Three protons in the 0h9/2 shell with pairing and a hexadecapole force: bounds on the ground state

Three protons occupy one j = 9/2 orbit, a finite basis of 10 states, as in the simplest model of ²¹¹At on a ²⁰⁸Pb core. In MeV,
H = −3 n₀ − 0.02 n₂ + 0.41 n₄ − 0.38 n₆ + 0.43 n₈,
where n_J counts the pairs of angular momentum J = 0, 2, …, 8. The pair energies are those of a hexadecapole–hexadecapole attraction, rounded, with a further 2 MeV of attraction for J = 0. Bound E, the lowest of the ten levels with any total spin I.

Bounds are rounded outwards (lower ones down, upper ones up). Gaps and percentages come from the printed numbers.

⟨H⟩ depends only on the mean n_J ≥ 0, so minimizing it under any conditions that every state obeys bounds E from below. There are 3·2/2 = 3 pairs, so E ≥ 3·(−3) = −9. That minimum has n₀ = 3.

The square of the rank-k multipole operator (k = 1, …, 9) can't be negative. Recoupled into pairs, it is G_k = 3 + 2 Σ R_k(J) n_J ≥ 0, with R_k(J) = −10{9/2 9/2 J; 9/2 9/2 k} (a 6j symbol). With v particles unpaired (the seniority), the quasi-spin Casimir gives n₀ = (3 − v)(9 − v)/20. The levels divide into 1 with v = 1 and 9 with v = 3, so n₀ ≤ 4/5.

Of these 10 inequalities the minimum violates six. Each step imposes the violated one that raises the bound most. Only the closest runners-up are named.
1. Imposing n₀ ≤ 4/5 gives E ≥ −3.24, at n₀ = 4/5 and n₆ = 11/5. In its place, G₉ (which was −3.0) would give −5.03, G₁ (which was −3.0) would give −5.47 and G₅ (which was −3.0) would give −5.53.
Now all 10 hold. The linear program's multipliers give a certificate, in which no term after the first is negative in this sector. Using Σ n_J = 3,
H = −3.236 + 0.36 n₂ + 0.79 n₄ + 0.81 n₈ + 2.62 (4/5 − n₀) ≥ −3.236.
Leaving out one group at a time, the linear program falls to −4.21 without seniority, and can spare the even-rank G_k or the odd-rank G_k.

Trial states in this sector bound E from above. The one of seniority 1, with n_J ≈ 0.80, 0.25, 0.45, 0.65, 0.85, gives E ≤ −2.10. The best vector in 10 determinants (5 ms), with n_J ≈ 0.71, 0.33, 0.07, 1.34, 0.55, gives E ≤ −2.39. The best vector's excess of 0.85 MeV over −3.24 comes from the certificate's terms (multiplier times value in the unrounded state), led by 0.81·0.548 for n₈ (52%), 2.62·0.0857 for (4/5 − n₀) (26%), 0.36·0.331 for n₂ (14%) and 0.79·0.0691 for n₄ (6%). The other 2% is rounding.

For O of the form a†a†a† (T1) or a†a†a (T2), the three-body terms of O†O + OO† ≥ 0 cancel, which leaves 22 matrix conditions on the n_J, of size ≤ 5. Step 1 violates six, above all T2 at rank 13/2. That one implies −9 n₀ + 36 n₂ + 4 n₄ + n₆ + 9 n₈ ≥ 0, where step 1 has −5.0, and this cut alone gives −3.19. With all 22, a minimum (uncertified) has n_J ≈ 0.80, 0.21, 0.00, 1.99, 0.00.
conditions | E ≥ | gap | time
sum rules | −9.00 | 255% | <1 ms
linear program | −3.24 | 33% | <1 ms
+ T1 | −3.24 | 33% | 20 ms
+ T2 | −3.17 | 30% | 40 ms
Gaps to the upper bound are shares of the 2.59 MeV of binding below 0.20, the mean energy of all states. So −3.17 ≤ E ≤ −2.39 MeV, with the lower bound from the T2 row, whose own certificate isn't printed.

At fixed I, Σ J(J + 1) n_J is fixed too, and each spin gets its own two lower bounds and upper bound. Here are eight of them.
I | levels | linear program | + T1, T2 | E ≤
3/2 | 1 | −0.66 | −0.45 | 0.59
5/2 | 1 | −0.71 | −0.51 | −0.37
7/2 | 1 | −0.78 | −0.59 | 0.57
9/2 | 2 | −3.06 | −2.90 | −2.39
11/2 | 1 | −0.98 | −0.77 | 0.76
13/2 | 1 | −1.11 | −0.66 | 0.26
15/2 | 1 | −0.82 | −0.51 | −0.26
17/2 | 1 | −0.36 | −0.29 | 0.86
The ground state lies at or below −2.39. Run on all 9 possible spins, listed or not, the linear program proves that it has I = 9/2, the least bound among the rest being −1.11 at I = 13/2. The least of all the spins' bounds, at I = 9/2, sharpens the result to E ≥ −2.90 MeV.